Casimir inequalities for the spin-½ Heisenberg J₁–J₂–J₃ chain

Each site n ∈ ℤ has a spin Sₙ of length ½ (ħ = 1), and

H = Σₙ [Sₙ·Sₙ₊₁ + Sₙ·Sₙ₊₂ + Sₙ·Sₙ₊₃].

Bound the ground-state energy per site, e, in exact rationals by adding angular momenta.

Bounds and percentage ranges are rounded outwards (lower ends down, upper ends up), but a fraction's decimal after ≈ is rounded to the nearest. The gap and percentages come from the printed bounds.

Averaged over n, let x = ⟨Sₙ·Sₙ₊₁⟩, y = ⟨Sₙ·Sₙ₊₂⟩ and z = ⟨Sₙ·Sₙ₊₃⟩, so that e = x + y + z. A block here is two groups of spins, with one coupling inside each and one between them. The pairs in a group of total length A add up to [A(A + 1) − Σs(s + 1)]/2, and groups of lengths A ≥ B have a scalar product in [−B(A + 1), AB]. A block's lowest level is a linear inequality on the means, and a linear program combines these.

Single bonds give x ≥ −3/4, y ≥ −3/4 and z ≥ −3/4, so e ≥ −3/4 − 3/4 − 3/4 = −9/4 = −2.25.

Blocks of three spins:
- (S₁ + S₂ + S₄)² ≥ 3/4 (spin ½ or more) puts its three pairs' sum at or above (3/4 − 3×3/4)/2, so x + y + z ≥ −3/4 (the last optimum had −9/4).
Then e = (x + y + z) ≥ −3/4 = −0.75. An optimal point is x = −1/8, y = −1/2, z = −1/8. Such blocks of four, five or six gain nothing in x, y and z alone.

Bring in the uncoupled p = ⟨Sₙ·Sₙ₊₄⟩, which must cancel in the end:
- (S₁ + S₂ + S₃ + S₄ + S₅)² ≥ 3/4 (spin ½ or more) puts its ten pairs' sum at or above (3/4 − 5×3/4)/2, so 4x + 3y + 2z + p ≥ −3/2.
- With S₂ + S₅ of length 0 or 1, −2 S₁·(S₂ + S₅) + S₂·S₅ is at least 0 − 3/4 = −3/4 or −1 + 1/4 = −3/4, so −2x + z − 2p ≥ −3/4.
- S₄·(S₁ + S₇) ≥ −½×(1 + 1), so z ≥ −1/2.
Then e = (1/3)(4x + 3y + 2z + p) + (1/6)(−2x + z − 2p) + (1/6)z ≥ −1/2 − 1/8 − 1/12 = −17/24 ≈ −0.7083. An optimal point is x = 1/24, y = −1/4, z = −1/2, p = 1/12.

Bring in the uncoupled q = ⟨Sₙ·Sₙ₊₅⟩ and r = ⟨Sₙ·Sₙ₊₆⟩, which must cancel in the end:
- With S₁ + S₂ + S₃ + S₅ + S₇ of length ½, 3/2 or 5/2, 3 S₄·(S₁ + S₂ + S₃ + S₅ + S₇) + S₁·S₂ + S₁·S₃ + S₁·S₅ + S₁·S₇ + S₂·S₃ + S₂·S₅ + S₂·S₇ + S₃·S₅ + S₃·S₇ + S₅·S₇ is at least −9/4 − 3/2 = −15/4, −15/4 + 0 = −15/4 or −21/4 + 5/2 = −11/4, so 8x + 6y + 7z + 2p + q + r ≥ −15/4.
- With S₁ + S₂ + S₃ + S₆ + S₇ of length ½, 3/2 or 5/2, 3 S₄·(S₁ + S₂ + S₃ + S₆ + S₇) + S₁·S₂ + S₁·S₃ + S₁·S₆ + S₁·S₇ + S₂·S₃ + S₂·S₆ + S₂·S₇ + S₃·S₆ + S₃·S₇ + S₆·S₇ is at least −9/4 − 3/2 = −15/4, −15/4 + 0 = −15/4 or −21/4 + 5/2 = −11/4, so 6x + 7y + 7z + 2p + 2q + r ≥ −15/4.
- With S₁ + S₂ + S₃ + S₆ + S₇ of length ½, 3/2 or 5/2, 5 S₄·(S₁ + S₂ + S₃ + S₆ + S₇) + S₁·S₂ + S₁·S₃ + S₁·S₆ + S₁·S₇ + S₂·S₃ + S₂·S₆ + S₂·S₇ + S₃·S₆ + S₃·S₇ + S₆·S₇ is at least −15/4 − 3/2 = −21/4, −25/4 + 0 = −25/4 or −35/4 + 5/2 = −25/4, so 8x + 11y + 11z + 2p + 2q + r ≥ −25/4.
- With S₁ + S₂ + S₃ of length ½ or 3/2, −3 S₇·(S₁ + S₂ + S₃) + S₁·S₂ + S₁·S₃ + S₂·S₃ is at least −3/4 − 3/4 = −3/2 or −9/4 + 3/4 = −3/2, so 2x + y − 3p − 3q − 3r ≥ −3/2.
- With S₁ + S₂ of length 0 or 1, −2 S₆·(S₁ + S₂) + S₁·S₂ is at least 0 − 3/4 = −3/4 or −1 + 1/4 = −3/4, so x − 2p − 2q ≥ −3/4.
- With S₁ + S₃ of length 0 or 1, −2 S₇·(S₁ + S₃) + S₁·S₃ is at least 0 − 3/4 = −3/4 or −1 + 1/4 = −3/4, so y − 2p − 2r ≥ −3/4.
Then e = (1/21)(8x + 6y + 7z + 2p + q + r) + (5/168)(6x + 7y + 7z + 2p + 2q + r) + (1/24)(8x + 11y + 11z + 2p + 2q + r) + (1/42)(2x + y − 3p − 3q − 3r) + (5/84)(x − 2p − 2q) + (1/42)(y − 2p − 2r) ≥ −5/28 − 25/224 − 25/96 − 1/28 − 5/112 − 1/56 = −109/168 ≈ −0.6488. An optimal point is x = −1/21, y = −19/84, z = −3/8, p = 37/168, q = 11/84, r = 1/24.

All two-group blocks of up to six among seven consecutive spins, with 6 unknowns, stay at −109/168. The uncoupled p, q and r were picked with hindsight, by trying subsets of the means in this program's certificate.

From above, take products of blocks in which two groups at full length are coupled to their least total spin. The projection theorem gives the moments, and a bond between blocks has their product. Periods of 1, 2, 3, 4 and 6 sites were searched.
- Single spins, repeated every two sites: point S₁ up and S₂ down. Then x = −1/4, y = 1/4 and z = −1/4, so e ≤ −1/4 = −0.25.
- Pairs, repeated every two sites: couple S₁ with S₂ to a singlet, so that ⟨S₁·S₂⟩ = −3/4. Then x = (−3/4 + 0)/2 = −3/8, y = 0 and z = 0, so e ≤ −3/8 = −0.375.
- Up to four spins, repeated every four sites: couple S₁ + S₆ (spin 1) with S₃ + S₄ (spin 1) to a singlet, so that, for example, ⟨S₁·S₃⟩ = −1/2. Then x = (3×0 + 1/4)/4 = 1/16, y = (−2×1/2 + 2×0)/4 = −1/4 and z = (−2×1/2 + 2×0)/4 = −1/4, so e ≤ −7/16 = −0.4375.

Numerically, weighted clusters of 13 spins certify e ≥ −0.552 (5 s), and a matrix-product state of bond dimension 32 certifies e ≤ −0.530 (0.9 s). The gap between the rational bounds −109/168 and −7/16 is 0.211, about 40% of |e| ≈ 0.530. By the numerical bounds, the rational lower bound's own error is 45 to 57% of that gap.

The matrix-product state has x = 0.047, y = −0.299, z = −0.279, p = 0.091, q = 0.149 and r = 0.025 (uncertified). Its excess over −109/168 is the sum of each inequality's slack times its multiplier:

inequality | slack | multiplier | product
8x + 6y + 7z + 2p + q + r ≥ −15/4 | 0.735 | 1/21 | 0.035
6x + 7y + 7z + 2p + 2q + r ≥ −15/4 | 0.491 | 5/168 | 0.015
8x + 11y + 11z + 2p + 2q + r ≥ −25/4 | 0.773 | 1/24 | 0.032
2x + y − 3p − 3q − 3r ≥ −3/2 | 0.500 | 1/42 | 0.012
x − 2p − 2q ≥ −3/4 | 0.317 | 5/84 | 0.019
y − 2p − 2r ≥ −3/4 | 0.219 | 1/42 | 0.005

These products, from the rounded means, add up to 0.118.

With coupling J on the z bonds, e = x + y + Jz. Keep to coupled pairs. Other blocks then matter too, and give y ≥ −1/2, 2x + y ≥ −3/4, 5x + 4y + 2z ≥ −9/4, 4x + 3y + 2z ≥ −7/4, 2y + z ≥ −5/4 and y + z ≥ −3/4.

J | optimal x, y, z | e ≥
0 to 2/5 | −1/8, −1/2, 3/16 | −5/8 + (3/16)J
2/5 to 1/2 | 0, −1/2, −1/8 | −1/2 − (1/8)J
1/2 to 3/4 | 1/16, −1/2, −1/4 | −7/16 − (1/4)J
3/4 to 4 | 0, −1/4, −1/2 | −1/4 − (1/2)J